Quantum free energy of a well with a radial sextic term at T = 1

With ħ and Boltzmann's constant 1, H = (p_x² + p_y²)/2 + V on the whole plane, and V = (1/2)x² − y² + (1/8)(x² + y²)³. Bound F = −T ln Z, where Z = tr e^(−H/T).

Bounds are rounded outwards (lower ones down, upper ones up), and the gaps between them come from the printed numbers, unless stated otherwise.

Expanded, V = (1/8)x⁶ + (3/8)x⁴y² + (3/8)x²y⁴ + (1/8)y⁶ + (1/2)x² − y².

Take a Gaussian state centred at 0 with covariances [1/3, 0; 0, 1/2] in position and [4/3, 0; 0, 7/6] in momentum. By Wick, ⟨x⁶⟩ = 5/9, ⟨x⁴y²⟩ = 1/6, ⟨x²y⁴⟩ = 1/4, ⟨y⁶⟩ = 15/8, ⟨x²⟩ = 1/3 and ⟨y²⟩ = 1/2, so ⟨H⟩ = 5/4 + 5/72 + 1/16 + 3/32 + 15/64 + 1/6 − 1/2 = 793/576. The covariances' product has eigenvalues (n + ½)² = 4/9, 7/12, and those Bose occupations give the entropy S = Σ[(n + 1)ln(n + 1) − n ln n] ≈ 1.1258. Any state has ⟨H⟩ − TS ≥ F (Gibbs–Bogoliubov), so F ≤ 0.2510.

Oscillator states |n,m⟩ of frequencies 2 and 3/2 have ⟨H⟩ ≈ 0.039063n³ + 0.093750n²m + 0.12500nm² + 0.092593m³ + 0.10547n² + 0.21875nm + 0.20139m² + 1.4375n + 0.37789m + 0.82010, whose lowest values are 0.820, 1.492, 2.402, 3.122, 3.512, 4.429. By Peierls's inequality their Boltzmann factors sum to at most Z, so all those with n, m ≤ 17 together give F ≤ 0.1630.

From below, V = (703/392)x² + (115/392)y² − 2197/1372 + P with P = ((1/8)x² + (1/8)y² + 13/28)(x² + y² − 13/7)² ≥ 0. Dropping P lowers every level, and leaves a harmonic well with floor −2197/1372 and ω² = 115/196, 703/196. The floor plus Σ T ln(2 sinh(ω/2T)), about −1.6013 − 0.2423 + 0.7838, gives F ≥ −1.0598.

Golden–Thompson, tr e^(A+B) ≤ tr e^A e^B, puts F above its classical value: Z ≤ (T/2π) ∫e^(−V/T). The first factor is 0.15915, and interval arithmetic puts the integral at most 9.490, so F ≥ −0.4124.

Jensen's inequality for paths about their centroid (Feynman–Hibbs) smears V with variance 1/(12T) = 1/12 into (1/8)x⁶ + (3/8)x⁴y² + (3/8)x²y⁴ + (1/8)y⁶ + (3/16)x⁴ + (3/8)x²y² + (3/16)y⁴ + (9/16)x² − (15/16)y² − 11/288. The same formula then bounds Z from below, with an integral of at least 6.4444, so F ≤ −0.0253.

Another split, picked for its gap in a larger basis, is V = (13/2)x² + 5y² − 16 + P with P = ((1/8)x² + (1/8)y² + 1)(x² + y² − 4)². Now keep P, and let Π project on the harmonic well's states of few quanta. The levels of ΠHΠ bound F from above. Replacing P by the smaller PΠ(ΠPΠ)⁻¹ΠP (Bazley–Fox) bounds it from below, and changes only finitely many harmonic levels, so the rest sum exactly. Gaps are relative to the estimated mean energy above V's minimum, Δ ≈ 2.40.
quanta | states | F ≥ | F ≤ | gap/Δ | time
1 | 3 | −7.135 | 1.287 | 351% | 0.01 s
2 | 6 | −4.307 | 0.671 | 207% | 0.01 s
4 | 15 | −0.459 | 0.129 | 25% | 0.01 s
6 | 28 | −0.068 | −0.043 | 1.0% | 0.02 s
8 | 45 | −0.0608 | −0.0561 | 0.20% | 0.03 s
12 | 91 | −0.05962 | −0.05946 | 0.0067% | 0.07 s
16 | 153 | −0.0595757 | −0.0595675 | 0.00034% | 0.2 s
22 | 276 | −0.0595736 | −0.0595734 | 8.3×10⁻⁶% | 0.5 s
With 28 states the first levels lie in [0.594, 0.597], [1.28, 1.33], [2.26, 2.30], [2.83, 2.86], [3.28, 3.30], [4.32, 4.34]. With the first split, 45 states would leave an unrounded gap of 7.0% of Δ. That split's harmonic bound beats the first row's lower bound.

These are the bounds on F over a range of temperatures, with each simple method's parameters chosen anew.
T | harmonic: F ≥ | classical: F ≥ | 276 states | Gaussian: F ≤ | Peierls: F ≤ | Hibbs: F ≤
2 | −3.263 | −2.142 | [−1.893, −1.892] | −1.379 | −1.578 | −1.882
1 | −1.060 | −0.413 | [−0.060, −0.059] | 0.251 | 0.163 | −0.025
1/2 | −0.374 | −0.064 | [0.464, 0.465] | 0.665 | 0.641 | 0.573
1/4 | −0.184 | −0.204 | [0.579, 0.580] | 0.728 | 0.726 | 0.899